Bounds from closed walks for the Hubbard model on a two-dimensional net with four-rings, 8-rings and five sites per cell at n = 1

Spin-½ electrons move on an infinite two-dimensional lattice with sites A, B, C, D and E in each cell. Each cell's bonds, with the far end's cell offset in brackets, are of four types:
  α: A–B, A–E, B–D, D–E, with t = 1
  β: A–C, C–D, with t = 1
  γ: D–A(1,1), with t = 1
  δ: C–C(0,1), with t = 2
Coordination numbers are 4 for A, C and D, and 2 for B and E.

  H = −Σ_bonds t T_ij + Σ_sites U d_i,

with T_ij = Σ_σ (c†_iσ c_jσ + h.c.), n_i = n_i↑ + n_i↓ and d_i = n_i↑ n_i↓. Here U = 6. There is n = 1 electron per site, and e is the ground-state energy per site. What do closed walks prove about e and ⟨d⟩?

Bounds are rounded outwards (lower ones down, upper ones up). Gaps come from the printed bounds, as does the percentage after “at least”, which is rounded down.

The Langer–Mattis bound. The lattice is bipartite, so averaging over particle–hole conjugation makes every ⟨n_iσ⟩ = ½. Then b_iσ = (2n_i,−σ − 1)c_iσ has {b, b†} = 1 and ⟨{c, b†}⟩ = 0, so c and b obey Pauli's principle as two orbitals would. Since d = (c†b + b†c)/4 + n_σ/2, H is quadratic in them apart from U/4 per site, and a level ε of the hopping matrix gives the block [[ε, 0.75], [0.75, 0]] for each spin. Filling the negative levels gives
  e ≥ 1.5 − avg √(ε² + 2.25),
where avg is the mean over that matrix's spectrum. The Fermi sea in a staggered magnetic field ±Δ has ⟨d_i⟩ = ¼ − m_i², m_i being its staggered shift of ⟨n_i↑⟩. With |U|m² ≥ 2Δm − Δ²/|U|,
  e ≤ 1.5 + Δ²/6 − avg √(ε² + Δ²).

At wave vector k the levels solve ε⁵ + (4 cos k₂)ε⁴ − 7ε³ − (20 cos k₂ − 6 cos(k₁ + k₂))ε² + (8 cos k₁ + 8 cos(k₁ + 2k₂))ε = 0. Let w count the walks of j steps to each site, weighted by the product of their t. Then Σw², averaged over the start, is M_2j = avg ε^2j.
  From A (and likewise D), by j:
    1: 1 on D(−1,−1), B, C, E. Σw² = 4.
    2: 4 on A; 3 on D; 2 on C(0,−1), C(0,1); 1 on B(−1,−1), C(−1,−1), E(−1,−1). Σw² = 36.
    3: 15 on C; 7 on D(−1,−1), B, E; 4 on C(0,−2), C(0,2); 3 on A(−1,−1), A(1,1); 2 on C(−1,−2), C(−1,0), A(0,−1), D(0,−1), A(0,1), D(0,1). Σw² = 446.
    4: 42 on C(0,−1), C(0,1); 36 on A; 32 on D; 18 on C(−1,−1); 10 on B(−1,−1), E(−1,−1); 8 on C(0,−3), C(0,3); 4 on 12 sites; 3 on 4 sites; 2 on 4 sites. Σw² = 6744.
  From B (and likewise E), by j:
    1: 1 on A, D. Σw² = 2.
    2: 2 on B, C, E; 1 on D(−1,−1), A(1,1). Σw² = 14.
    3: 7 on A, D; 4 on C(0,−1), C(0,1); 1 on B(−1,−1), C(−1,−1), E(−1,−1), B(1,1), C(1,1), E(1,1). Σw² = 136.
    4: 30 on C; 14 on B, E; 10 on D(−1,−1), A(1,1); 8 on C(0,−2), C(0,2); 4 on A(0,−1), D(0,−1), A(0,1), D(0,1); 3 on A(−1,−1), D(1,1); 2 on C(−1,−2), C(−1,0), C(1,0), C(1,2). Σw² = 1718.
    5: 84 on C(0,−1), C(0,1); 68 on A, D; 21 on C(−1,−1), C(1,1); 16 on C(0,−3), C(0,3); 13 on 4 sites; 8 on 8 sites; 6 on 4 sites; 4 on 4 sites; 3 on D(−2,−2), A(2,2); 2 on 4 sites. Σw² = 26184.
  From C, by j:
    1: 2 on C(0,−1), C(0,1); 1 on A, D. Σw² = 10.
    2: 10 on C; 4 on C(0,−2), C(0,2); 2 on A(0,−1), D(0,−1), B, E, A(0,1), D(0,1); 1 on D(−1,−1), A(1,1). Σw² = 158.
    3: 32 on C(0,−1), C(0,1); 15 on A, D; 8 on C(0,−3), C(0,3); 4 on 8 sites; 2 on 4 sites; 1 on 6 sites. Σw² = 2776.
    4: 158 on C; 88 on C(0,−2), C(0,2); 42 on 4 sites; 30 on B, E; 18 on D(−1,−1), A(1,1); 16 on C(0,−4), C(0,4); 8 on 8 sites; 4 on 8 sites; 3 on A(−1,−1), D(1,1); 2 on 8 sites. Σw² = 51158.
Carried on to j = 6, this gives M_2 = (2 × 4 + 2 × 2 + 10)/5 = 4.4, M_4 = (2 × 36 + 2 × 14 + 158)/5 = 51.6, M_6 = (2 × 446 + 2 × 136 + 2776)/5 = 788, M_8 = (2 × 6744 + 2 × 1718 + 51158)/5 = 13616.4, M_10 = 250514.4 and M_12 = 4772109.6.

In x = ε², the square root has negative even derivatives and positive odd ones. So Gauss's quadrature overestimates its mean, and Radau's, with an extra node at x = 0, underestimates it.
  One Gauss node, at M_2: e ≥ 1.5 − √(4.4 + 2.25) ≥ −1.0788.
  One Radau node, at M_4/M_2 = 129/11 with weight M_2²/M_4 = 242/645, and Δ = 2.5: 1.5 + 25/24 − (403/645) × 2.5 − (242/645)√(129/11 + 6.25) gives e ≤ −0.6111.
More nodes are zeros of the orthogonal polynomials P_(j+1) = εP_j − a_j P_(j−1), with a_j = 4.4, 403/55, 25145/4433, ≈6.5259, ≈3.9463, ≈6.1781. Numbers marked ≈ are rounded from exact fractions, which the later steps use. An equation with ≈ has rounded coefficients, and the nodes solve the exact one. Each sum is of weight × square root, and its bound is certified from unrounded values.
  Gauss, to M_6: 403x² − 7012x + 10058 = 0 at 1.57740 and 15.82210; 0.80185 × 1.95637 + 0.19815 × 4.25113 ≈ 2.41108, so e ≥ −0.9111.
  Radau, to M_8, Δ = 2.5: 5029x² − 120321x + 510389 = 0 at 5.511560 and 18.413873; 0.471156 × 2.500000 + 0.413729 × 3.429513 + 0.115115 × 4.966274 ≈ 3.168472, so e ≤ −0.6268.
  Gauss, to M_10: x³ − 27.872x² + 170.15x − 98.492 ≈ 0 at 0.64552, 7.89134 and 19.33490; 0.62312 × 1.70162 + 0.28743 × 3.18455 + 0.08945 × 4.64596 ≈ 2.39123, so e ≥ −0.8913.
  Radau, to M_12, Δ = 2.5: x³ − 34.05x² + 317.97x − 725.5 ≈ 0 at 3.38951, 10.75079 and 19.90956; 0.40719 × 2.50000 + 0.35837 × 3.10476 + 0.16184 × 4.12320 + 0.07260 × 5.11464 ≈ 3.16925, so e ≤ −0.6275.
Walks of 16 steps give −0.8888 ≤ e ≤ −0.6276, and of 24 or 32 steps give −0.8882 ≤ e ≤ −0.6276, in <0.1 s. By Radau's rule the lower formula is at most −0.8881.

Anderson's bound instead spreads one cell of H − μN over equivalent terms of an operator h on the sites B00 C00 D00 E00 C01 A11, numbered from 1, and takes its lowest level over all particle numbers. Sites are named by position, so B10 is site B of cell (1,0). The best weights, at μ = 3, round to
  h = −4(T_13 + T_34)/2 − 2 T_23 − T_36 − 2 T_25 + 12.19 d_3 − 0.19 d_6 + 12(d_1 + d_4)/2 + 5.31 d_2 + 0.69 d_5 − 6.09 n_3 + 0.09 n_6 − 6(n_1 + n_4)/2 − 2.66 n_2 − 0.34 n_5.
With 0, 1, 2, … electrons the lowest levels are about 0.00, −8.44, −13.89, −17.00, −19.30, −20.943, −20.946, −20.952, −19.30, −17.00, −13.89, −8.44, 0.00. The proved minimum gives e ≥ [−20.9520 + 3 × 5]/5 = −1.1904. A separate certificate, not shown, has less rounded coefficients, and its own minimum over all particle numbers gives −1.1893.
Below, U varies, and the best bounds' gap is relative to |upper bound|.
U | Langer–Mattis | cluster | upper bound | gap
1.5 | −1.3363 | −1.8453 | −1.2402 | 7.7%
3 | −1.1491 | −1.5841 | −0.9670 | 19%
6 | −0.8882 | −1.1893 | −0.6276 | 42%
12 | −0.5927 | −0.7513 | −0.3498 | 69%
24 | −0.3418 | −0.4174 | −0.1810 | 89%
The cluster is better in no row. At large U the two formulas tend to −8.8/|U| and −4.4/|U|.

At U = 6, a matrix-product state of bond dimension 120 on independent strips improves the upper bound to −0.6596, so at least 12% of the gap between the two 32-step bounds lies on the upper side. Thus −0.8882 ≤ e ≤ −0.6596. The lower bound comes from walks of 32 steps, by a separate certificate that is not shown. Since e is concave in U with slope ⟨d⟩, the chord to U = 24 gives ⟨d⟩ ≥ (−0.3418 + 0.6596)/18 ≥ 0.017, and that to U = 1.5 gives ⟨d⟩ ≤ (−0.6596 + 1.3363)/4.5 ≤ 0.151. Uncertified, the lower formula's slope is 0.070, and the best trial state has 0.067.